The low levels of He₂H₃⁶⁺ as an uneven chain

Nuclei 1–5, of charges 2, 1, 2, 1, 1, are fixed on the z axis at 0, 1.8, 3.6, 4.8 and 7.2. An electron in ℝ³, at distances r₁, …, r₅ from them, has H = −½Δ − 2/r₁ − 1/r₂ − 2/r₃ − 1/r₄ − 1/r₅ in atomic units. Which levels lie below −2, and in what order?

Bounds are rounded outwards (lower ones down, upper ones up). Gaps come from the printed bounds.

The point group is C∞v, and no two sites are equivalent. Sectors with axial angular momentum 0, 1, 2 are σ, π, δ; π is 2-fold. The second level of σ is called 2σ. One s orbital on each of the 5 sites spans 5×σ, and the 15 p orbitals span 5×σ and 5×π.

The table gives the distances Rᵢⱼ and, from their unrounded values, the potential of the other charges Zⱼ and ⟨H⟩ (rounded up) in each nucleus's own 1s orbital.
site | to 1 | to 2 | to 3 | to 4 | to 5 | Σ Zⱼ/Rᵢⱼ | 1s energy
1 | 0 | 1.8 | 3.6 | 4.8 | 7.2 | 1.46 | −3.45
2 | 1.8 | 0 | 1.8 | 3 | 5.4 | 2.74 | −3.06
3 | 3.6 | 1.8 | 0 | 1.2 | 3.6 | 2.22 | −4.19
4 | 4.8 | 3 | 1.2 | 0 | 2.4 | 2.83 | −2.98
5 | 7.2 | 5.4 | 3.6 | 2.4 | 0 | 1.44 | −1.92

By Birman–Schwinger, the levels below −(2)²/2 are as many as the eigenvalues above 2 of Σ ZᵢPᵢₙ/n, where Zᵢ is site i's charge and Pᵢₙ projects on its shell n of Sturmians (hydrogen orbitals with exponent 2) in the inner product of −½Δ + 2. Past shell N, replacing 1/n by 0 can only lower that count, and by 1/(N+1) only raise it. The larger count is finite once 7/(N+1) < 2, from N = 3 on. Interval arithmetic gives these numbers of levels in each sector, and of states in all:
N | σ | π | others | states | time
2 | ≥2 | ≥0 | ≥0 | ≥2 | 7 ms
3 | 2–12 | 0–4 | 0 | 2–20 | 10 ms
4 | 3–8 | 0–2 | 0 | 3–12 | 20 ms
6 | 3–5 | 1 | 0 | 5–7 | 30 ms
8 | 4 | 1 | 0 | 6 | 60 ms
Once angular momentum 3 has no level, the centrifugal term empties all higher ones. So exactly 6 states, not counting spin, lie below −2.

Moving the exponent from 2 until a count changes encloses each level E.
level | N=4 (80 ms) | N=8 (0.2 s) | N=20 (3.7 s) | functions | last gap/(−E)
1σ | [−4.96, −3.37] | [−4.34, −4.05] | [−4.243, −4.221] | 1050 | 0.5%
2σ | [−4.61, −2.75] | [−3.74, −3.24] | [−3.542, −3.498] | 1050 | 1%
3σ | [−3.28, −2.17] | [−2.95, −2.72] | [−2.881, −2.867] | 1050 | 0.5%
4σ | [−3.08, −1.69] | [−2.56, −2.25] | [−2.46, −2.44] | 1050 | 0.8%
1π | [−2.47, −1.75] | [−2.248, −2.194] | [−2.23718, −2.23635] | 950 | 0.04%
Of 4 pairs of levels in different sectors, these columns order 2, 4 and 4. N = 20 proves 1σ < 2σ < 3σ < 4σ < 1π.

The first excitation, to 2σ, costs between 0.679 and 0.745.

With all lengths times 0.5, N = 20 gives 1σ in [−6.2508, −6.2448], 2σ in [−5.024, −5.013], 3σ in [−3.6174, −3.6098], 4σ in [−2.820, −2.809] and 1π in [−3.22564, −3.22534]. So on the way 4σ crosses 1π.